Free energy of the four-state Potts antiferromagnet on the square lattice with two types of bond

The infinite square lattice has a site at each integer (x,y). Sites that differ by (1,0) share a bond of type 1, and those that differ by (0,1) share a bond of type 2. Each site has one of the colours a, b, c, d, and δᵢⱼ is 1 for equal colours and 0 otherwise. The Boltzmann weight has a factor (1/2)^δᵢⱼ for each bond of type 1 and (1/10)^δᵢⱼ for each bond of type 2. Bound κ = lim Z^(1/N), where Z sums these weights on a rectangle of N sites with free boundaries. The free energy per site is −kT ln κ.

Bounds are rounded outwards (lower ones down, upper ones up), and the gaps between them come from the printed numbers.

Let λₙ and μₙ be the growth factors of Z per row on an open strip and on a cylinder, with rows of n sites along x. Building Z column by column instead uses a matrix S that is symmetric, because the weights are mirror symmetric. Rayleigh's principle for S, with half of a strip as trial vector, gives κ^(n−m) ≥ λₙ/λₘ for odd m < n, and tr Sⁿ gives κⁿ ≤ μₙ for even n (Calkin–Wilf).

Each growth factor is the top eigenvalue of a transfer matrix T. Rows equivalent under spatial symmetry or any permutation of the states form one class. Entry (i, j) sums the weights of all rows of class j that can follow one of class i.

Strip of 1, on a alone: λ₁ = 31/10.
Strip of 2, on aa, ab: 200T = [301 1320; 220 1482], so λ₂ = (1783 + √2556361)/400 ≈ 8.4547.
Cylinder of 2, joined both ways round, on aa, ab: 400T = [301 2640; 220 2964], so μ₂ = (3265 + √9414769)/800 ≈ 7.9167.
Strip of 3, on aaa, aab, aba, abc: 4000T = [3001 25320 25320 31200; 2110 23862 18840 44160; 2110 18840 28884 44160; 1300 22080 22080 47724] maps (18, 19, 20, 20) to (1665498, 1751358, 1856820, 1839000), so 1839000/20 ≤ 4000λ₃ ≤ 1856820/20. Numerically, λ₃ ≈ 23.059.
Cylinder of 3, on aaa, aab, abc: 8000T = [3001 75960 62400; 2110 66564 88320; 1300 66240 95448] maps (43, 48, 50) to (6895123, 7701802, 8007820), so 8007820/50 ≤ 8000μ₃ ≤ 7701802/48. Numerically, μ₃ ≈ 20.035.

Each eigenvalue lies between a Rayleigh quotient and the largest ratio (Tv)ᵢ/vᵢ of a positive vector (Collatz–Wielandt), and what follows uses those enclosures unrounded, or the exact values. The table takes the best m, and gives the least gap so far in ln κ over the estimated entropy, Δ ≈ 1.16 per site. The time at n = 5 includes finding μ₅.
n | m | κ ≥ | κ ≤ | gap/Δ | time
2 | 1 | 2.7273 | 2.8137 | 2.7% | <0.01 s
3 | 1 | 2.7273 | – | 2.7% | <0.01 s
4 | 3 | 2.7274 | 2.7293 | 0.060% | <0.01 s
5 | 3 | 2.7274 | – | 0.060% | 0.02 s
6 | 5 | 2.727416 | 2.727478 | 0.0020% | 0.09 s
7 | 5 | 2.727416 | – | 0.0020% | 0.1 s
8 | 7 | 2.7274167 | 2.7274193 | 8.2×10⁻⁵% | 1 s
9 | 7 | 2.7274167 | – | 8.2×10⁻⁵% | 2 s

Parity matters here: μ₃^(1/3) = 2.716 is below κ. Strips and cylinders with rows along y give 2.7274 ≤ κ ≤ 2.7287 up to n = 6.

Altogether 2.7274167 ≤ κ ≤ 2.7274193, so 1.00335489 ≤ ln κ ≤ 1.00335586. With all weights raised to the powers 1 ∓ 0.002, μ₈ gives κ ≤ 2.7282986 and κ ≤ 2.7265429. As ln κ is convex in that power, chords to κ ≥ 2.7274167 bound its slope, the mean log weight per site: −0.1617 ≤ ⟨ln w⟩ ≤ −0.1602. So the entropy has 1.1635 ≤ ln κ − ⟨ln w⟩ ≤ 1.1651.